LiN⁸⁺ at a bond length of 0.36: a lower bound from the local energy of a Jastrow function, built term by term from a shortlist

Two electrons move around these fixed nuclei, with positions (x, y, z) in bohr:
  1: charge 7 at (0, 0, −0.026)
  2: charge 3 at (0, 0, 0.334)
E is the ground-state energy. In atomic units, without the constant repulsion between the nuclei, H = −∇²/2 + V, where ∇ acts on the coordinates of both electrons, u is the distance between them, and V is 1/u plus the sum over electrons and nuclei of −(charge)/(distance). Write Δ for ∇².
A variational calculation with many Gaussians gives −62.002, a little above E (computed). The task is to prove a lower bound without a basis set.

Terms that are alike share a coefficient, and are written as sums:
  Σ is over all the nuclei
  Σ_A is over nucleus 1
  Σ_B is over nucleus 2
  Σ_K is over the pair (1, 2), 0.36 apart
Inside a sum, a is an electron's distance from the first nucleus and b from the second. So |∇a| = 1 and Δa = 2/a, and c = ∇a·∇b is the cosine of the angle between the directions to the two nuclei. Also r² = x² + y² + z². A term for one electron stands for its sum over both.
Terms for both electrons depend on u and, inside a sum, on the electrons' distances a₁ and a₂ from the nucleus, on Hylleraas's coordinates s = a₁ + a₂ and t = a₁ − a₂, and on the scalar product h of their positions measured from it. In those terms p = a₁a₂, and c is instead h/p, the cosine of the angle between the electrons. Then
  |∇s|² = 2, |∇t|² = 2, |∇u|² = 2, |∇h|² = (s² + t²)/2, ∇s·∇t = 0, ∇s·∇u = s(1 − c)/u, ∇s·∇h = sc, ∇t·∇u = t(1 + c)/u, ∇t·∇h = −tc, ∇u·∇h = −u, Δs = 2s/p, Δt = −2t/p, Δu = 4/u, Δh = 0.
They may also use g = Σ(1/(0.02 + a²)), with a subscript for the electron.

The local energy of φ = exp(−S) is
  W = Hφ/φ = V + ΔS/2 − |∇S|²/2.
For any state ψ, integration by parts gives ⟨ψ|H − W|ψ⟩ = ∫|∇ψ − ψ∇φ/φ|²/2 ≥ 0, so E ≥ inf W (Barta's inequality). Here S must be finite inside the region. It may have cusps, but no kink across a surface, which would add a delta function to W. W is concave in the coefficients of S, so optimizing them is a convex problem with one constraint for each configuration, and only a few constraints are active. Adding a multiple of f to S changes W at the rate Δf/2 − ∇S·∇f. It can raise the best bound by at most its coefficient times the sum of these rates, weighted by the active constraints' Lagrange multipliers. Limits are for ε → 0⁺. Where W diverges, the constraint is that its leading coefficient is not negative, and the rates are those of that coefficient. The rates use the printed coefficients. Multipliers and optimized values are only computed. The multipliers add up to 1, apart from those where W diverges, and negligible ones are left out. “Proved” means that W ≥ the bound was verified for all configurations by interval arithmetic on boxes, with 1/r as a coordinate far away, and with each pole bounded through its coefficient. In six dimensions that is costly, so only the last S is proved. To keep it affordable, the optimization holds the coefficient of each pole at a nucleus above 0.084, and that of 1/u above 0.15. The proved bound is rounded down, and the gaps and the final percentage come from the printed energies.

Start with S = α Σ_A(a) + β Σ_B(a), a product of orbitals on all the nuclei. W's poles at the nuclei must not be negative, so α ≥ 7 and β ≥ 3. But far away all the ∇a are parallel, so |∇S|² tends to at least 200, and the best bound is only −100. S needs each cusp only near its own nucleus.

The first new term comes from a scan of logarithms and reciprocals of sums over the nuclei, with constants sized from the charges and the variational calculation. Every candidate in turn is added, with all the coefficients roughly optimized, and one is picked by how much of the gap to the computed E it closes, with a penalty for its length. The other candidates shown are sampled afterwards, favouring those that gain, but leaving out any that beat it or nearly tie.

Round 1. About 55 candidates are tried for a term γf, including these:
  f = ln(5 Σ_A(exp(−4a)) + Σ_B(exp(−4a))).
  f = ln(Σ(exp(−8a))), for which, with m for the sum, ∇m = Σ((−8 exp(−8a))∇a), Δm = Σ((64 − 16/a) exp(−8a)) and Δf = Δm/m − |∇m|²/m².
  f = ln(2 Σ_A(exp(−6a)) + Σ_B(exp(−6a))).
With all the coefficients optimized again:
  f | best γ | bound
  ln(5 Σ_A(exp(−4a)) + Σ_B(exp(−4a))) | −1.6 | −65.1
  ln(Σ(exp(−8a))) | −0.34 | −66.6
  ln(2 Σ_A(exp(−6a)) + Σ_B(exp(−6a))) | −0.56 | −65.6
Keep ln(5 Σ_A(exp(−4a)) + Σ_B(exp(−4a))), so that S = α Σ_A(a) + β Σ_B(a) + γ ln(5 Σ_A(exp(−4a)) + Σ_B(exp(−4a))).
Refined further, the optimum has γ ≈ −1.62, β ≈ 0.218 and α ≈ 0.913, and before rounding gives inf W ≈ −65.1 (computed), which leaves a gap of 3.1 to the computed E.
At the optimum, the active constraints are:
  (1) electron 1 at (−0.24, 0, 0.13), 0.29 from nucleus 1; electron 2 at (0.25, 0, 0.13), 0.29 from nucleus 1; u ≈ 0.49: multiplier 1
  (2) electron 1 at (ε, 0, −0.026), on nucleus 1; electron 2 at (0.01, 0, 0.56), 0.23 from nucleus 2; u ≈ 0.59: εW → α − 3.82γ − 7 (to three digits), multiplier 6.7

Later terms often gain nothing until others are there, so a larger search, which is not shown, first makes a shortlist. From about 230 simple terms, sized in the same way, it adds many to S, picking each to reduce the mean square of W's shortfall below a goal near the computed E. It then drops the least useful of them until 10 are left, and repeats the adding and dropping twice more.
The later rounds go back to the S of round 1, and only decide in what order to add these terms, and when to stop. Each optimizes roughly with every unused one, then fully with the three that look best, and keeps the best of those. Their pairs are tried too, and the best pair is kept instead if it does clearly better and none of the three gains much alone. Only then are the pairs shown, without near-ties. A few other terms are drawn at random for comparison. They are never kept, and are left out if they nearly tie with the best of the three, or beat it.

Round 2. The shortlist has 10 candidates for a term δf, and these look best:
  f = Σ(1/((0.05 + a₁²)(0.05 + a₂²))).
  f = Σ(u²/(0.2 + s)²), Δf = Σ(12/(0.2 + s)² − 8s(1 − c)/(0.2 + s)³ − 4su²/(p(0.2 + s)³) + 12u²/(0.2 + s)⁴).
  f = ln(0.5 + u), Δf = 4/(u(0.5 + u)) − 2/(0.5 + u)².
Another, for comparison:
  f = Σ_A(t²/(0.3 + s + u)), Δf = Σ_A(4/(0.3 + s + u) − 4t²/(p(0.3 + s + u)) − 4t²(2 + c)/(u(0.3 + s + u)²) − 2st²/(p(0.3 + s + u)²) + 4st²(1 − c)/(u(0.3 + s + u)³) + 8t²/(0.3 + s + u)³).
With all the coefficients optimized again:
  f | rates at (1), (2) | weighted sum | best δ | bound
  Σ(1/((0.05 + a₁²)(0.05 + a₂²))) | 3800, 0 | 3800 | 0.00024 | −64.2
  Σ(u²/(0.2 + s)²) | −18, −1.4 | −27 | −0.041 | −64.4
  ln(0.5 + u) | −9.7, 0 | −9.7 | −0.11 | −64.0
  Σ_A(t²/(0.3 + s + u)) | 1.5, −0.95 | −4.9 | no gain (meaning under about 1% of what is left to gain)
Keep ln(0.5 + u), so that S = α Σ_A(a) + β Σ_B(a) + γ ln(5 Σ_A(exp(−4a)) + Σ_B(exp(−4a))) + δ ln(0.5 + u).
Refined further, the optimum has δ ≈ −0.108, γ ≈ −1.67, β ≈ 0.217 and α ≈ 0.698, and before rounding gives inf W ≈ −64.05 (computed), which leaves a gap of 2.0.
At the optimum, the active constraints are:
  (1) electron 1 at (0.12, 0, 0.03), 0.13 from nucleus 1; electron 2 at (0.33, 0, 0.34), 0.33 from nucleus 2; u ≈ 0.37: multiplier 0.73
  (2) electron 1 at (−0.24, 0, 0.15), 0.30 from nuclei 1 and 2; electron 2 at (0.24, 0, 0.15), 0.30 from nuclei 1 and 2; u ≈ 0.48: multiplier 0.27
  (3) electron 1 at (ε, 0, −0.026), on nucleus 1; electron 2 at (0.43, 0, 0.39), 0.43 from nucleus 2; u ≈ 0.60: εW → α − 3.82γ − 7 (to three digits), multiplier 4.7

Round 3. The shortlist has nine candidates for a term ηf, and these look best:
  f = Σ(1/((0.05 + a₁²)(0.05 + a₂²))).
  f = z/√(0.1 + r²), Δf = 3r²z/((0.1 + r²)²√(0.1 + r²)) − 5z/((0.1 + r²)√(0.1 + r²)).
  f = Σ_A(t²/(0.2 + u)²), Δf = Σ_A(4/(0.2 + u)² − 4t²/(p(0.2 + u)²) − 8t²(2 + c)/(u(0.2 + u)³) + 12t²/(0.2 + u)⁴).
Others, for comparison:
  f = Σ_A(t²/(0.2 + s + u)²), Δf = Σ_A(4/(0.2 + s + u)² − 4t²/(p(0.2 + s + u)²) − 8t²(2 + c)/(u(0.2 + s + u)³) − 4st²/(p(0.2 + s + u)³) + 12st²(1 − c)/(u(0.2 + s + u)⁴) + 24t²/(0.2 + s + u)⁴).
  f = Σ_B(h²/(0.2 + s)⁴), Δf = Σ_B((s² + t²)/(0.2 + s)⁴ − 8h²s/(p(0.2 + s)⁵) − 16hsc/(0.2 + s)⁵ + 40h²/(0.2 + s)⁶).
With all the coefficients optimized again:
  f | rates at (1), (2), (3) | weighted sum | best η | bound
  Σ(1/((0.05 + a₁²)(0.05 + a₂²))) | 2000, 3600, 0 | 2400 | 0.00022 | −63.64
  z/√(0.1 + r²) | −12, −14, 0 | −13 | −0.054 | −63.73
  Σ_A(t²/(0.2 + u)²) | −19, 4.3, −1.9 | −22 | −0.036 | −63.75
  Σ_A(t²/(0.2 + s + u)²) | −2.1, 1.2, −0.88 | −5.3 | −0.16 | −63.96
  Σ_B(h²/(0.2 + s)⁴) | 0.094, −0.062, 0 | 0.052 | no gain
Keep Σ(1/((0.05 + a₁²)(0.05 + a₂²))), so that S = α Σ_A(a) + β Σ_B(a) + γ ln(5 Σ_A(exp(−4a)) + Σ_B(exp(−4a))) + δ ln(0.5 + u) + η Σ(1/((0.05 + a₁²)(0.05 + a₂²))).
Refined further, the optimum has η ≈ 0.000223, δ ≈ −0.0675, γ ≈ −1.71, β ≈ 0.202 and α ≈ 0.551, and before rounding gives inf W ≈ −63.64 (computed), which leaves a gap of 1.6.
At the optimum, the active constraints are:
  (1) electron 1 at (0.089, 0, −0.012), 0.090 from nucleus 1; electron 2 at (0.427, 0, 0.324), 0.43 from nucleus 2; u ≈ 0.48: multiplier 0.67
  (2) electron 1 at (−0.19, 0, 0.12), 0.24 from nucleus 1; electron 2 at (0.37, 0, 0.21), 0.39 from nucleus 2; u ≈ 0.57: multiplier 0.2
  (3) electron 1 at (−0.01, 0, 0.07), 0.097 from nucleus 1; electron 2 at (0.13, 0, 0.31), 0.13 from nucleus 2; u ≈ 0.28: multiplier 0.11
  (4) electron 1 at (−0.05, 0, −0.06), 0.060 from nucleus 1; electron 2 at (0.08, 0, 0.02), 0.092 from nucleus 1; u ≈ 0.15: multiplier 0.02
  (5) electron 1 at (ε, 0, −0.026), on nucleus 1; electron 2 at (0.15, 0, −0.28), 0.29 from nucleus 1; u ≈ 0.29: εW → α − 3.82γ − 7 (to three digits), multiplier 1.6

Round 4. The shortlist has eight candidates for a term ζf, and these look best:
  f = Σ_A(t²/(0.2 + u)²).
  f = Σ(u²/(0.2 + s)²).
  f = z/√(0.1 + r²).
Others, for comparison:
  f = z²/√(0.01 + r²), Δf = −7z²/((0.01 + r²)√(0.01 + r²)) + 3r²z²/((0.01 + r²)²√(0.01 + r²)) + 2/√(0.01 + r²).
  f = Σ(t²/(0.2 + s + u)), Δf = Σ(4/(0.2 + s + u) − 4t²/(p(0.2 + s + u)) − 4t²(2 + c)/(u(0.2 + s + u)²) − 2st²/(p(0.2 + s + u)²) + 4st²(1 − c)/(u(0.2 + s + u)³) + 8t²/(0.2 + s + u)³).
  f = ln(0.1 Σ_A(exp(−15a)) + Σ_B(exp(−15a))).
With all the coefficients optimized again:
  f | rates at (1), (2), (3), (4), (5) | weighted sum | best ζ | bound
  Σ_A(t²/(0.2 + u)²) | −23, 3.5, −25, 14, −2.4 | −21 | −0.045 | −63.26
  Σ(u²/(0.2 + s)²) | 14, −17, 16, −16, −1.4 | 5.2 | 0.0092 | −63.63
  z/√(0.1 + r²) | −3.4, −12, −31, 7.5, 0 | −7.9 | −0.042 | −63.50
  z²/√(0.01 + r²) | 6.2, 0.44, −11, 6.0, 0 | 3.2 | no gain
  Σ(t²/(0.2 + s + u)) | −4.9, 1.8, 0.34, 4.2, −0.89 | −4.2 | −0.051 | −63.59
  ln(0.1 Σ_A(exp(−15a)) + Σ_B(exp(−15a))) | 29.2, 55.5, −54.0, −140, −14.4 | −1.1 | no gain
Keep Σ_A(t²/(0.2 + u)²), so that S = α Σ_A(a) + β Σ_B(a) + γ ln(5 Σ_A(exp(−4a)) + Σ_B(exp(−4a))) + δ ln(0.5 + u) + η Σ(1/((0.05 + a₁²)(0.05 + a₂²))) + ζ Σ_A(t²/(0.2 + u)²).
Refined further, the optimum has ζ ≈ −0.0447, η ≈ 0.00016, δ ≈ −0.168, γ ≈ −1.75, β ≈ 0.201 and α ≈ 0.388, and before rounding gives inf W ≈ −63.26 (computed), which leaves a gap of 1.3.
At the optimum, the active constraints are:
  (1) electron 1 at (0.065, 0.144, 0.061), 0.18 from nucleus 1; electron 2 at (0.361, 0, 0.307), 0.36 from nucleus 2; u ≈ 0.41: multiplier 0.83
  (2) electron 1 at (−0.12, 0, 0.22), 0.17 from nucleus 2; electron 2 at (0.1, 0, 0.14), 0.19 from nucleus 1; u ≈ 0.23: multiplier 0.09
  (3) electron 1 at (−0.052, 0, −0.066), 0.066 from nucleus 1; electron 2 at (0.052, 0, −0.066), 0.066 from nucleus 1; u ≈ 0.10: multiplier 0.08
  (4) electron 1 at (ε, 0, −0.026), on nucleus 1; electron 2 at (0.4/ε, 0, 0.9/ε), far away: εW → α − 3.82γ − 7 (to three digits), multiplier 3.8

Round 5. The shortlist has seven candidates for a term κf, and these look best:
  f = z/√(0.1 + r²).
  f = Σ(u²/(0.2 + s)²).
  f = (g₁ − g₂)²/(0.2 + u).
Others, for comparison:
  f = Σ_B(u²/(0.2 + s)), Δf = Σ_B(12/(0.2 + s) − 4s(1 − c)/(0.2 + s)² − 2su²/(p(0.2 + s)²) + 4u²/(0.2 + s)³).
  f = √(0.03 + r²), Δf = 3/√(0.03 + r²) − r²/((0.03 + r²)√(0.03 + r²)).
With all the coefficients optimized again:
  f | rates at (1), (2), (3), (4) | weighted sum | best κ | bound
  z/√(0.1 + r²) | −12, −27, 36, 0 | −9.5 | −0.013 | −63.18
  Σ(u²/(0.2 + s)²) | 7.4, 5.0, 16, 0 | 7.9 | 0.021 | −63.14
  (g₁ − g₂)²/(0.2 + u) | 58000, 72000, 380000, 0 | 85000 | 0.0000023 | −63.11
  Σ_B(u²/(0.2 + s)) | 1.6, 1.9, 3.8, 0 | 1.8 | 0.024 | −63.23
  √(0.03 + r²) | −3.8, 0.82, 8.5, 0 | −2.4 | −0.041 | −63.21
Keep (g₁ − g₂)²/(0.2 + u), so that S = α Σ_A(a) + β Σ_B(a) + γ ln(5 Σ_A(exp(−4a)) + Σ_B(exp(−4a))) + δ ln(0.5 + u) + η Σ(1/((0.05 + a₁²)(0.05 + a₂²))) + ζ Σ_A(t²/(0.2 + u)²) + κ(g₁ − g₂)²/(0.2 + u).
Refined further, the optimum has κ ≈ 0.00000233, ζ ≈ −0.0513, η ≈ 0.000178, δ ≈ −0.169, γ ≈ −1.79, β ≈ 0.201 and α ≈ 0.241, and before rounding gives inf W ≈ −63.11 (computed), which leaves a gap of 1.1.
At the optimum, the active constraints are:
  (1) electron 1 at (0.054, 0.175, 0.081), 0.21 from nucleus 1; electron 2 at (0.422, 0, 0.307), 0.42 from nucleus 2; u ≈ 0.47: multiplier 0.77
  (2) electron 1 at (0.04, 0, −0.06), 0.052 from nucleus 1; electron 2 at (0.13, 0, 0.05), 0.15 from nucleus 1; u ≈ 0.14: multiplier 0.13
  (3) electron 1 at (0.03, 0, 0.22), 0.12 from nucleus 2; electron 2 at (0.15, 0, 0.12), 0.21 from nucleus 1; u ≈ 0.16: multiplier 0.05
  (4) electron 1 at (−0.1, 0, 0.17), 0.19 from nucleus 2; electron 2 at (0.1, 0, 0.17), 0.19 from nucleus 2; u ≈ 0.20: multiplier 0.05
  (5) electron 1 at (ε, 0, −0.026), on nucleus 1; electron 2 at (0.4/ε, 0, 0.9/ε), far away: εW → α − 3.82γ − 7 (to three digits), multiplier 3.8

Round 6. The shortlist has six candidates for a term νf, and these look best:
  f = Σ(u²/(0.2 + s)²).
  f = z/√(0.1 + r²).
  f = Σ_K((a − b)³), Δf = Σ_K(−6a²/b + 30a + 6b²/a − 30b − 12ac + 12bc).
Others, for comparison:
  f = Σ(u²/(1 + s)³), Δf = Σ(12/(1 + s)³ − 12s(1 − c)/(1 + s)⁴ − 6su²/(p(1 + s)⁴) + 24u²/(1 + s)⁵).
  f = Σ_A(t²u/(0.2 + s)³), Δf = Σ_A(4t²(2 + c)/(u(0.2 + s)³) + 4u/(0.2 + s)³ − 4t²u/(p(0.2 + s)³) + 6st²(c − 1)/(u(0.2 + s)⁴) − 6st²u/(p(0.2 + s)⁴) + 24t²u/(0.2 + s)⁵).
  f = Σ_A(√(0.1 + a²)), Δf = Σ_A(3/√(0.1 + a²) − a²/((0.1 + a²)√(0.1 + a²))).
  f = Σ_B(t²/((0.2 + s)²(0.2 + u))).
With all the coefficients optimized again:
  f | rates at (1), (2), (3), (4), (5) | weighted sum | best ν | bound
  Σ(u²/(0.2 + s)²) | 4.6, 21, 24, 9.6, 0 | 8.0 | 0.017 | −63.02
  z/√(0.1 + r²) | −10, 10, −26, −29, 0 | −9.2 | −0.024 | −63.01
  Σ_K((a − b)³) | −0.53, 3.3, 0.54, 0.48, 0.39 | 1.6 | 0.14 | −62.98
  Σ(u²/(1 + s)³) | 0.54, 2.7, 3.3, 1.6, 0 | 1.0 | 0.074 | −63.05
  Σ_A(t²u/(0.2 + s)³) | 2.4, 2.2, 1.4, 1.5, 0 | 2.3 | 0.022 | −63.06
  Σ_A(√(0.1 + a²)) | −4.3, 4.8, 1.2, 1.0, 0 | −2.6 | −0.095 | −63.04
  Σ_B(t²/((0.2 + s)²(0.2 + u))) | 1.8, 1.7, −21, 15, 0 | 1.3 | no gain
Keep Σ_K((a − b)³), so that S = α Σ_A(a) + β Σ_B(a) + γ ln(5 Σ_A(exp(−4a)) + Σ_B(exp(−4a))) + δ ln(0.5 + u) + η Σ(1/((0.05 + a₁²)(0.05 + a₂²))) + ζ Σ_A(t²/(0.2 + u)²) + κ(g₁ − g₂)²/(0.2 + u) + ν Σ_K((a − b)³).
Refined further, the optimum has ν ≈ 0.144, κ ≈ 0.00000241, ζ ≈ −0.0567, η ≈ 0.000154, δ ≈ −0.165, γ ≈ −1.68, β ≈ 0.259 and α ≈ 0.624, and before rounding gives inf W ≈ −62.98 (computed), which leaves a gap of 0.98.
At the optimum, the active constraints are:
  (1) electron 1 at (0.08, 0.16, 0.02), 0.18 from nucleus 1; electron 2 at (0.29, 0, 0.34), 0.29 from nucleus 2; u ≈ 0.41: multiplier 0.77
  (2) electron 1 at (0.004, 0.054, −0.012), 0.056 from nucleus 1; electron 2 at (0.129, 0, 0.024), 0.14 from nucleus 1; u ≈ 0.14: multiplier 0.21
  (3) electron 1 at (0.06, 0, 0.28), 0.081 from nucleus 2; electron 2 at (0.19, 0, 0.15), 0.26 from nuclei 1 and 2; u ≈ 0.18: multiplier 0.02
  (4) electron 1 at (ε, 0, −0.026), on nucleus 1; electron 2 at (0.4/ε, 0, 0.9/ε), far away: εW → α − 3.82γ + 0.389ν − 7 (to three digits), multiplier 2.2

Round 7. The shortlist has five candidates for a term τf, and these look best:
  f = Σ(u²/(0.2 + s)²).
  f = Σ_K(1/(0.01 + ab)), Δf = Σ_K(−2a/(b(0.01 + ab)²) − 2b/(a(0.01 + ab)²) − 2c/(0.01 + ab)² + 2a²/(0.01 + ab)³ + 2b²/(0.01 + ab)³ + 4abc/(0.01 + ab)³).
  f = z/√(0.1 + r²).
Others, for comparison:
  f = Σ_B(t²/(1 + s + u)), Δf = Σ_B(4/(1 + s + u) − 4t²/(p(1 + s + u)) − 4t²(2 + c)/(u(1 + s + u)²) − 2st²/(p(1 + s + u)²) + 4st²(1 − c)/(u(1 + s + u)³) + 8t²/(1 + s + u)³).
  f = Σ_K(a/(a + b)), Δf = Σ_K(2/(a(a + b)) − 2(2 + c)/(a + b)² − 2a/(b(a + b)²) + 4a(1 + c)/(a + b)³).
With all the coefficients optimized again:
  f | rates at (1), (2), (3), (4) | weighted sum | best τ | bound
  Σ(u²/(0.2 + s)²) | 5.9, 16, 24, 0 | 8.4 | 0.018 | −62.861
  Σ_K(1/(0.01 + ab)) | 720, 760, −590, −3600 | −7200 | −0.000013 | −62.942
  z/√(0.1 + r²) | −7.8, −8.6, −20, 0 | −8.2 | −0.044 | −62.858
  Σ_B(t²/(1 + s + u)) | 1.1, 1.1, −1.7, 0 | 1.0 | 0.046 | −62.935
  Σ_K(a/(a + b)) | −3.4, 17, −28, 2.8 | 6.6 | 0.021 | −62.913
Keep z/√(0.1 + r²), so that S = α Σ_A(a) + β Σ_B(a) + γ ln(5 Σ_A(exp(−4a)) + Σ_B(exp(−4a))) + δ ln(0.5 + u) + η Σ(1/((0.05 + a₁²)(0.05 + a₂²))) + ζ Σ_A(t²/(0.2 + u)²) + κ(g₁ − g₂)²/(0.2 + u) + ν Σ_K((a − b)³) + τz/√(0.1 + r²).
Refined further, the optimum has τ ≈ −0.043, ν ≈ 0.174, κ ≈ 0.00000253, ζ ≈ −0.0533, η ≈ 0.000152, δ ≈ −0.152, γ ≈ −1.78, β ≈ 0.138 and α ≈ 0.286, and before rounding gives inf W ≈ −62.86 (computed), which leaves a gap of 0.86.
At the optimum, the active constraints are:
  (1) electron 1 at (0.103, 0.103, −0.056), 0.15 from nucleus 1; electron 2 at (0.25, 0, 0.252), 0.26 from nucleus 2; u ≈ 0.36: multiplier 0.59
  (2) electron 1 at (−0.002, 0.062, −0.027), 0.062 from nucleus 1; electron 2 at (0.147, 0, 0.008), 0.15 from nucleus 1; u ≈ 0.17: multiplier 0.23
  (3) electron 1 at (0.067, 0.026, −0.056), 0.078 from nucleus 1; electron 2 at (0.251, 0, 0.198), 0.29 from nucleus 2; u ≈ 0.31: multiplier 0.12
  (4) electron 1 at (0.03, 0, 0.25), 0.089 from nucleus 2; electron 2 at (0.17, 0, 0.1), 0.21 from nucleus 1; u ≈ 0.21: multiplier 0.06

Round 8. The shortlist has four candidates for a term ξf, and these look best:
  f = z/(0.1 + r²), Δf = 8r²z/(0.1 + r²)³ − 10z/(0.1 + r²)².
  f = Σ_K(1/(0.03 + ab)), Δf = Σ_K(−2a/(b(0.03 + ab)²) − 2b/(a(0.03 + ab)²) − 2c/(0.03 + ab)² + 2a²/(0.03 + ab)³ + 2b²/(0.03 + ab)³ + 4abc/(0.03 + ab)³).
  f = Σ(u²/(0.2 + s)²).
Others, for comparison:
  f = Σ_A(1/(0.2 + s)), Δf = Σ_A(4/(0.2 + s)³ − 2s/(p(0.2 + s)²)).
  f = Σ_A(u²/(1 + s)), Δf = Σ_A(12/(1 + s) − 4s(1 − c)/(1 + s)² − 2su²/(p(1 + s)²) + 4u²/(1 + s)³).
  f = Σ_K(1/(a² + b²)), Δf = Σ_K(−12/(a² + b²)² + 8a²/(a² + b²)³ + 8b²/(a² + b²)³ + 16abc/(a² + b²)³).
With all the coefficients optimized again:
  f | rates at (1), (2), (3), (4) | weighted sum | best ξ | bound
  z/(0.1 + r²) | 15, 8.8, 36, −65 | 11 | 0.027 | −62.60
  Σ_K(1/(0.03 + ab)) | 510, −48, 350, −560 | 300 | 0.00025 | −62.80
  Σ(u²/(0.2 + s)²) | 7.1, 7.4, 9.6, 19 | 8.2 | 0.021 | −62.72
  Σ_A(1/(0.2 + s)) | 13, −26, 2.7, 8.6 | 2.5 | no gain
  Σ_A(u²/(1 + s)) | 1.0, 2.1, 1.8, 3.2 | 1.5 | 0.025 | −62.82
  Σ_K(1/(a² + b²)) | 280, 110, 270, −320 | 200 | 0.00037 | −62.80
Keep z/(0.1 + r²), so that S = α Σ_A(a) + β Σ_B(a) + γ ln(5 Σ_A(exp(−4a)) + Σ_B(exp(−4a))) + δ ln(0.5 + u) + η Σ(1/((0.05 + a₁²)(0.05 + a₂²))) + ζ Σ_A(t²/(0.2 + u)²) + κ(g₁ − g₂)²/(0.2 + u) + ν Σ_K((a − b)³) + τz/√(0.1 + r²) + ξz/(0.1 + r²).
Refined further, the optimum has ξ ≈ 0.0275, τ ≈ −0.112, ν ≈ 0.167, κ ≈ 0.00000174, ζ ≈ −0.0476, η ≈ 0.000125, δ ≈ −0.152, γ ≈ −1.65, β ≈ 0.222 and α ≈ 0.718, and before rounding gives inf W ≈ −62.6 (computed), which leaves a gap of 0.60.
At the optimum, the active constraints are:
  (1) electron 1 at (0.16, 0, −0.07), 0.17 from nucleus 1; electron 2 at (0.19, 0, 0.24), 0.21 from nucleus 2; u ≈ 0.31: multiplier 0.42
  (2) electron 1 at (0.002, 0.065, −0.028), 0.065 from nucleus 1; electron 2 at (0.141, 0, 0.065), 0.17 from nucleus 1; u ≈ 0.18: multiplier 0.27
  (3) electron 1 at (0.15, 0, 0.01), 0.15 from nucleus 1; electron 2 at (0.22, 0, −0.44), 0.47 from nucleus 1; u ≈ 0.46: multiplier 0.18
  (4) electron 1 at (0.067, 0, −0.048), 0.071 from nucleus 1; electron 2 at (0.123, 0, −0.406), 0.40 from nucleus 1; u ≈ 0.36: multiplier 0.08
  (5) electron 1 at (0.05, 0, 0.27), 0.081 from nucleus 2; electron 2 at (0.16, 0, 0.06), 0.18 from nucleus 1; u ≈ 0.24: multiplier 0.05
  (6) electron 1 at (ε, 0, −0.026), on nucleus 1; electron 2 at (0.4/ε, 0, 0.9/ε), far away: εW → α − 3.82γ + 0.389ν − 7 (to three digits), multiplier 0.36

Round 9. The shortlist has three candidates for a term θf:
  f = Σ_K(1/(0.03 + ab)).
  f = Σ(u²/(0.2 + s)²).
  f = Σ_K(1/(0.01 + ab)).
With all the coefficients optimized again:
  f | rates at (1), (2), (3), (4), (5), (6) | weighted sum | best θ | bound
  Σ_K(1/(0.03 + ab)) | 470, −38, 330, 130, −520, −400 | 87 | no gain
  Σ(u²/(0.2 + s)²) | 9.8, 7.3, 4.7, 11, 19, 0 | 8.8 | 0.025 | −62.44
  Σ_K(1/(0.01 + ab)) | 910, 1300, 670, 1400, −780, −3600 | −370 | no gain
Keep Σ(u²/(0.2 + s)²), so that S = α Σ_A(a) + β Σ_B(a) + γ ln(5 Σ_A(exp(−4a)) + Σ_B(exp(−4a))) + δ ln(0.5 + u) + η Σ(1/((0.05 + a₁²)(0.05 + a₂²))) + ζ Σ_A(t²/(0.2 + u)²) + κ(g₁ − g₂)²/(0.2 + u) + ν Σ_K((a − b)³) + τz/√(0.1 + r²) + ξz/(0.1 + r²) + θ Σ(u²/(0.2 + s)²).
Refined further, the optimum has θ ≈ 0.0249, ξ ≈ 0.0303, τ ≈ −0.12, ν ≈ 0.171, κ ≈ 0.00000152, ζ ≈ −0.048, η ≈ 0.000104, δ ≈ −0.211, γ ≈ −1.63, β ≈ 0.236 and α ≈ 0.789, and before rounding gives inf W ≈ −62.44 (computed), which leaves a gap of 0.44.
At the optimum, the active constraints with the largest multipliers are:
  (1) electron 1 at (0.12, 0, 0.01), 0.13 from nucleus 1; electron 2 at (−0.2, 0, 0.27), 0.21 from nucleus 2; u ≈ 0.41: multiplier 0.277
  (2) electron 1 at (0.064, 0, −0.058), 0.072 from nucleus 1; electron 2 at (0.104, 0, −0.407), 0.39 from nucleus 1; u ≈ 0.35: multiplier 0.21
  (3) electron 1 at (0.21, 0, −0.02), 0.21 from nucleus 1; electron 2 at (0.18, 0, 0.14), 0.24 from nucleus 1; u ≈ 0.16: multiplier 0.21
  (4) electron 1 at (−0.067, 0, −0.04), 0.068 from nucleus 1; electron 2 at (0.125, 0, 0.037), 0.14 from nucleus 1; u ≈ 0.21: multiplier 0.17

Round 10. The shortlist has two candidates for a term ωf:
  f = Σ_K(1/(0.03 + ab)).
  f = Σ_K(1/(0.01 + ab)).
Another, for comparison:
  f = ln(0.01 + r²), Δf = 6/(0.01 + r²) − 4r²/(0.01 + r²)².
With all the coefficients optimized again:
  f | best ω | bound
  Σ_K(1/(0.03 + ab)) | 0.000070 | −62.43
  Σ_K(1/(0.01 + ab)) | no gain
  ln(0.01 + r²) | no gain
One pair, as ωf + σg:
  f | g | best ω, σ | bound
  Σ_K(1/(0.03 + ab)) | Σ_K(1/(0.01 + ab)) | 0.00070, −0.000061 | −62.37
Keep Σ_K(1/(0.03 + ab)) and Σ_K(1/(0.01 + ab)), so that S = α Σ_A(a) + β Σ_B(a) + γ ln(5 Σ_A(exp(−4a)) + Σ_B(exp(−4a))) + δ ln(0.5 + u) + η Σ(1/((0.05 + a₁²)(0.05 + a₂²))) + ζ Σ_A(t²/(0.2 + u)²) + κ(g₁ − g₂)²/(0.2 + u) + ν Σ_K((a − b)³) + τz/√(0.1 + r²) + ξz/(0.1 + r²) + θ Σ(u²/(0.2 + s)²) + ω Σ_K(1/(0.03 + ab)) + σ Σ_K(1/(0.01 + ab)).
Refined further, the optimum has σ ≈ −0.0000609, ω ≈ 0.000695, θ ≈ 0.0247, ξ ≈ 0.0221, τ ≈ −0.118, ν ≈ 0.232, κ ≈ 0.00000117, ζ ≈ −0.0441, η ≈ 0.0000902, δ ≈ −0.209, γ ≈ −1.7, β ≈ 0.178 and α ≈ 0.557, and before rounding gives inf W ≈ −62.37 (computed), which leaves a gap of 0.37.

With the coefficients rounded one at a time, optimizing the rest again, and with room left for the interval arithmetic,
  S = 0.493 Σ_A(a) + 0.164 Σ_B(a) − 1.72 ln(5 Σ_A(exp(−4a)) + Σ_B(exp(−4a))) − 0.21 ln(0.5 + u) + 0.000095 Σ(1/((0.05 + a₁²)(0.05 + a₂²))) − 0.044 Σ_A(t²/(0.2 + u)²) + 0.0000012(g₁ − g₂)²/(0.2 + u) + 0.23 Σ_K((a − b)³) − 0.12z/√(0.1 + r²) + 0.022z/(0.1 + r²) + 0.025 Σ(u²/(0.2 + s)²) + 0.0007 Σ_K(1/(0.03 + ab)) − 0.00006 Σ_K(1/(0.01 + ab))
is proved to give E ≥ −62.41. Without the electrons' repulsion the energy would be −66.24 (computed), so the bound recovers about 90% of what the repulsion adds.